Energy bounds for the spin-½ transverse-field Ising chain with bonds from the substitution A → ABBB, B → AA

An infinite chain has spins Sₙ of length ½ (ħ = 1). A bond of type A adds −0.25 SˣₙSˣₙ₊₁ to H, and one of type B adds −SˣₙSˣₙ₊₁. Each site adds −0.25 Sᶻₙ. The letters are those of the infinite word that A → ABBB, B → AA generates. Bound the ground-state energy per site, e.

Bounds are rounded outwards (lower ones down, upper ones up). Gaps come from the printed bounds.

The word begins ABBBAAAAAAABBBABBBABBBAB. The letter counts transform by [[1, 2], [3, 0]], with leading eigenvalue 3, so A and B have frequencies 1/2 and 1/2. Counting longer words in the substituted ones gives theirs likewise. Share each term equally among the windows of three spins that hold it. H is the sum of the windows' operators, so e is at least the mean of their lowest levels.

bonds | frequency | operator | lowest level
AA | 1/3 | −0.125 Sˣ₁Sˣ₂ − 0.125 Sˣ₂Sˣ₃ − (1/12) Sᶻ₁ − (1/12) Sᶻ₂ − (1/12) Sᶻ₃ | −0.1367
AB | 1/6 | −0.125 Sˣ₁Sˣ₂ − 0.5 Sˣ₂Sˣ₃ − (1/12) Sᶻ₁ − (1/12) Sᶻ₂ − (1/12) Sᶻ₃ | −0.1998
BA | 1/6 | −0.5 Sˣ₁Sˣ₂ − 0.125 Sˣ₂Sˣ₃ − (1/12) Sᶻ₁ − (1/12) Sᶻ₂ − (1/12) Sᶻ₃ | −0.1998
BB | 1/3 | −0.5 Sˣ₁Sˣ₂ − 0.5 Sˣ₂Sˣ₃ − (1/12) Sᶻ₁ − (1/12) Sᶻ₂ − (1/12) Sᶻ₃ | −0.2715

So e ≥ −0.2027.

From above, cut the chain into blocks in symmetrized ground states, so that cut bonds average to zero. For example, open blocks have ground energies −0.258 for A, −0.354 for B, −0.524 for AAA, −0.622 for AAB, −0.737 for ABB, −0.721 for BAB and −0.857 for BBB. Optimized cuts give e ≤ −0.160 for blocks of up to 2 spins, −0.1861 for 4, −0.1870 for 6, −0.1890 for 8, −0.1893 for 10, −0.1900 for 12 and −0.1902 for 14. With up to six, the main blocks are BBB (37% of the spins), ABBBA (22%) and AAA (12%). After 6 substitutions A and B become blocks of 862 and 596 spins that tile the chain with the frequencies of A and B. On them, matrix-product states of bond dimension 16 have energies of at most −161.705 and −118.443, so the mean energy over the mean length gives e ≤ −0.19214.

In the optimized lower bounds below, each window may pass to the next any operator on their common spins, which can beat the shares printed above. A gap is the distance to −0.19214, as a fraction of |e| ≈ 0.19214.

spins | words | equal shares | gap | optimized | gap | time
3 | 4 | −0.2027 | 5.5% | −0.1985 | 3.3% | 0.06 s
4 | 7 | −0.1998 | 4.0% | −0.1951 | 1.5% | 0.2 s
5 | 9 | −0.1982 | 3.2% | −0.1934 | 0.66% | 0.5 s
6 | 11 | −0.1972 | 2.6% | −0.19282 | 0.35% | 6 s

Hence −0.19282 ≤ e ≤ −0.19214. The lower bound comes from the optimized windows of six spins in this table, by a separate certificate that is not printed.